A spin-6 Bose gas with collision energies 0, 2, 4, 5, 2, 7, 1: bounds for all particle numbers

N bosons of spin f = 6 share one spatial mode, so each has 13 states. With n_F the number of pairs of total spin F = 0, 2, 4, 6, 8, 10, 12,
H = 2 n₂ + 4 n₄ + 5 n₆ + 2 n₈ + 7 n₁₀ + n₁₂.
Bound the ground-state energy E_N for every N, and the energy per pair e = lim 2E_N/N².

After allowing for any numerical error, bounds are rounded outwards (lower ones down, upper ones up), and the certificate's constant and x_F terms down.

The energy per pair is linear in the fractions x_F of pairs with each F, and any condensate bounds it from above. In one Zeeman state the x_F are squared Clebsch–Gordan coefficients, and the energies are about 1 for |6⟩, 3.870 for |5⟩, 2.849 for |4⟩, 3.420 for |3⟩, 3.384 for |2⟩, 3.102 for |1⟩ and 2.897 for |0⟩. The lowest has x = (0, 0, 0, 0, 0, 0, 1). Among all superpositions of two Zeeman states, the following have the two lowest interior minima. The state √p |1⟩ + √(1 − p) |−1⟩ has at most 3.1023160 p² + 3.1023160 (1 − p)² + 3.5908892 p(1 − p), which is at most 2.448881 at p = 1/2. The state √p |5⟩ + √(1 − p) |3⟩ has at most (89/23) p² + 3.4200527 (1 − p)² + (9406/3059) p(1 − p), which is at most 2.579135 at p = 0.447. A search over all 13 amplitudes finds nothing below the best of these, so e ≤ 1.000000, with x ≈ (0, 0, 0, 0, 0, 0, 1.000).

For k = 1, …, 12, the rank-k multipole's square, N + 2 Σ R_k(F) n_F with the 6j symbol R_k(F) = 13{6 6 F; 6 6 k}, isn't negative. So G_k = Σ R_k(F) x_F ≥ −1/(N − 1), which tends to 0. Minimizing over the x_F under such conditions bounds e from below. Start from e ≥ 0 at x₀ = 1, and each time impose the violated one that gains most. Only the closest runners-up are named, and bounds come from the unrounded minima.
1. G₁₁ = (−208012 x₀ + 100947 x₄ + 42504 x₆ + 5566 x₈ + 208 x₁₀ + x₁₂)/208012 is −1 there. Imposing G₁₁ ≥ 0 gives e ≥ 0.999995, at x₀ ≈ 0.000005 and x₁₂ ≈ 0.999995. In its place, G₉ (which was −1.0) would give 0.999557, G₇ (which was −1.0) would give 0.989886 and G₅ (which was −1.0) would give 0.915384.
All 12 now hold. As Σ x_F = 1,
2 x₂ + 4 x₄ + 5 x₆ + 2 x₈ + 7 x₁₀ + x₁₂ ≥ 0.9999951 + G₁₁ + 0.0000049 x₀ + 1.0000049 x₂ + 2.5147107 x₄ + 3.7956705 x₆ + 0.9732468 x₈ + 5.9990049 x₁₀,
so for every N, 0.9999951 N(N − 1) − N ≤ 2E_N ≤ N(N − 1). This certificate is rounded.

Before rounding, the two sides agree within 10⁻⁵, so no condensate beats the best one found by more than that, while the mean over all pair states is 317/91. Unrounded, the best condensate has, for k ≤ 8, G₁ ≈ 0.86, G₂ ≈ 0.63, G₃ ≈ 0.39, G₄ ≈ 0.21, G₅ ≈ 0.092, G₆ ≈ 0.034, G₇ ≈ 0.010, G₈ ≈ 0.0024.

At finite N, the bounds on E_N are:
N | ≥ (same certificate) | ≥ (linear program at this N) | ≤ (diagonalization) | ≤ (condensate)
4 | 3.9 | 3.9 | 6.0 | 6.0
5 | 7.4 | 7.4 | 10.0 | 10.0
6 | 11.9 | 11.9 | 15.0 | 15.0
8 | 23.9 | 23.9 | 28.0 | 28.0
9 | 31.4 | 31.4 | 36.0 | 36.0